Nine neutrons in the 0i13/2 shell with a schematic force: bounds on the lowest I = 5/2 level

Nine neutrons occupy one j = 13/2 orbit, a finite basis of 14 states. In MeV,
H = 3 n₂ − 3 n₄ − 3 n₆ + 2 n₈ + 2 n₁₂,
where n_J counts the pairs of angular momentum J = 0, 2, …, 12. Bound E, the lowest of the five levels with total spin I = 5/2.

Bounds are rounded outwards (lower ones down, upper ones up), and the certificate's collected terms down. Gaps and percentages come from the printed numbers.

⟨H⟩ depends only on the mean n_J ≥ 0, so minimizing it under any conditions that every state obeys bounds E from below. There are 9·8/2 = 36 pairs, so E ≥ 36·(−3) = −108. Written as a sum over pairs, I² fixes X = 6 n₂ + 20 n₄ + 42 n₆ + 72 n₈ + 110 n₁₀ + 156 n₁₂ at I(I + 1) + 9·7·j(j + 1) = 35/4 + 12285/4 = 3080. These sum rules give −39.23, at n₆ ≈ 22.25 and n₁₂ = 784/57.

The square of the rank-k multipole operator (k = 2, …, 13) can't be negative. Recoupled into pairs, it is G_k = 9 + 2 Σ R_k(J) n_J ≥ 0, with R_k(J) = −14{13/2 13/2 J; 13/2 13/2 k} (a 6j symbol). The five holes form pairs too. In a channel of w = 2J + 1 states, reordering the operators counts h_J = n_J + w(1 − 2·9/14) ≥ 0 of them, so n₀ ≥ 2/7, n₂ ≥ 10/7, n₄ ≥ 18/7, n₆ ≥ 26/7, n₈ ≥ 34/7, n₁₀ ≥ 6 and n₁₂ ≥ 50/7. With v particles unpaired (the seniority), the quasi-spin Casimir gives n₀ = (9 − v)(7 − v)/28. The levels divide into 1 with v = 3 and 4 with v = 5, so n₀ ≤ 6/7.

Of these 20 inequalities the minimum violates ten. Each step imposes the violated one that raises the bound most. Only the closest runners-up are named, and bounds come from the unrounded minima.
1. Imposing n₈ ≥ 34/7 gives E ≥ −21.34, at n₆ = 56/3, n₈ = 34/7 and n₁₂ = 262/21. In its place, n₂ ≥ 10/7 would give −28.41, G₇ (which was −7.2) would give −31.63 and n₄ ≥ 18/7 would give −36.75.
2. Imposing n₂ ≥ 10/7 gives E ≥ −10.51, at n₂ = 10/7, n₆ ≈ 16.79, n₈ = 34/7 and n₁₂ ≈ 12.93. In its place, n₄ ≥ 18/7 would give −18.86, G₁₁ (which was −8.0) would give −19.67 and G₇ (which was −1.6) would give −19.69.
3. Imposing n₄ ≥ 18/7 gives E ≥ −8.03, at n₂ = 10/7, n₄ = 18/7, n₆ = 782/57, n₈ = 34/7 and n₁₂ ≈ 13.42. In its place, n₀ ≥ 2/7 would give −9.13.
4. Imposing n₀ ≥ 2/7 gives E ≥ −6.65, at n₀ = 2/7, n₂ = 10/7, n₄ = 18/7, n₆ ≈ 13.33, n₈ = 34/7 and n₁₂ ≈ 13.53. In its place, G₄ (which was −13) would give −7.88.
5. G₁₁ ≈ 9 − 2 n₀ + 0.6231 n₂ + 0.224 n₄ − 0.8221 n₆ − 0.3367 n₈ − 0.0335 n₁₀ − 0.0007 n₁₂ is −2.71 there. Imposing G₁₁ ≥ 0 gives E ≥ −6.49, at n₀ = 2/7, n₂ = 10/7, n₄ = 18/7, n₆ ≈ 9.67, n₈ = 34/7, n₁₀ ≈ 9.06 and n₁₂ ≈ 8.12. In its place, G₄ (which was −12) would give −6.50.
6. G₇ = 9 − (1385670 n₀ − 330429 n₂ − 177745 n₄ + 409149 n₆ − 465201 n₈ + 488675 n₁₀ + 155727 n₁₂)/692835 is −0.90 there. Imposing G₇ ≥ 0 gives E ≥ −6.13, at n₀ = 2/7, n₂ = 10/7, n₄ ≈ 2.97, n₆ ≈ 9.84, n₈ = 34/7, n₁₀ ≈ 7.46 and n₁₂ ≈ 9.16.
7. G₄ = 9 + (7956 n₀ + 3519 n₂ − 2263 n₄ − 3006 n₆ + 1494 n₈ + 2349 n₁₀ − 3861 n₁₂)/3978 is −0.95 there. Imposing G₄ ≥ 0 gives E ≥ −5.90, at n₀ = 2/7, n₂ = 10/7, n₄ ≈ 3.19, n₆ ≈ 9.32, n₈ = 34/7, n₁₀ ≈ 8.08 and n₁₂ ≈ 8.83.
Now all 20 hold, and n₄ ≥ 18/7 and G₁₁ are no longer tight. For a certificate, subtract the conditions with rounded multipliers, collect terms, and give all 36 pairs the lowest coefficient:
H ≥ H − 2.217 h₈ − 6.002 h₂ − 5.489 h₀ − 1.013 G₇ − 0.2408 G₄ − 0.04106 (X − 3080)
≥ 136.0914 − 3.9446 n₀ − 3.9445 n₂ − 3.9441 n₄ − 3.9444 n₆ − 3.9440 n₈ − 3.9443 n₁₀ − 3.9440 n₁₂
≥ 136.0914 − 36·3.9446 ≥ −5.92. The unrounded certificate, which isn't printed, proves the stronger −5.90.
Leaving out one group at a time, the linear program falls to −14.57 without the hole pairs, to −6.50 without the odd-rank G_k and to −6.13 without the even-rank G_k, and can spare seniority.

Trial states in this sector bound E from above. The one of seniority 3, with n_J ≈ 0.86, 1.86, 3.88, 5.09, 7.83, 7.75, 8.72, gives E ≤ 11.80. One of greatest G₂, with n_J ≈ 0.33, 2.63, 4.89, 4.58, 7.00, 6.86, 9.72, gives E ≤ 12.90. The best I = 5/2 vector in 98 determinants (20 ms), with n_J ≈ 0.31, 1.56, 5.33, 5.58, 5.23, 9.86, 8.13, gives E ≤ −1.28. The best vector's excess of 4.64 MeV over −5.92 comes from the certificate's terms (multiplier times value in the unrounded state), led by 1.013·1.94 for G₇ (42%), 0.2408·3.65 for G₄ (19%), 2.217·0.377 for h₈ (18%), 6.002·0.136 for h₂ (18%) and 5.489·0.0213 for h₀ (3%).

For O of the form a†a†a† (T1) or a†a†a (T2), the three-body terms of O†O + OO† ≥ 0 cancel, which leaves 34 matrix conditions on the n_J, of size ≤ 7. Step 7 violates twelve, above all T2 at rank 11/2. That one implies 17 n₀ + 207 n₂ − 10 n₄ − 74 n₆ + 68 n₈ + 29 n₁₀ − 44 n₁₂ ≥ 0, where step 7 has −245, and this cut alone gives −5.09. With all 34, a minimum (uncertified) has n_J ≈ 0.29, 1.43, 5.47, 5.75, 4.89, 10.13, 8.04.
conditions | E ≥ | gap | time
sum rules | −39.23 | 265% | <1 ms
linear program | −5.90 | 32% | 1 ms
+ T1 | −5.55 | 30% | 20 ms
+ T2 | −3.51 | 16% | 40 ms
Gaps to the upper bound are shares of the 14.33 MeV of binding below 13.05, the mean energy of all states. So −3.51 ≤ E ≤ −1.28 MeV, with the lower bound from the T2 row, whose own certificate isn't printed.

Adding ⟨H⟩ ≤ −1.28 and extremizing each n_J encloses its mean in the true lowest state.
J | linear program | + T1, T2
0 | 0.28 to 0.86 | 0.28 to 0.69
2 | 1.42 to 2.12 | 1.42 to 1.86
4 | 2.57 to 7.65 | 4.00 to 6.16
6 | 3.71 to 9.79 | 4.79 to 7.32
8 | 4.85 to 6.28 | 4.85 to 5.85
10 | 6.66 to 12.02 | 8.62 to 11.24
12 | 7.14 to 10.15 | 7.22 to 9.07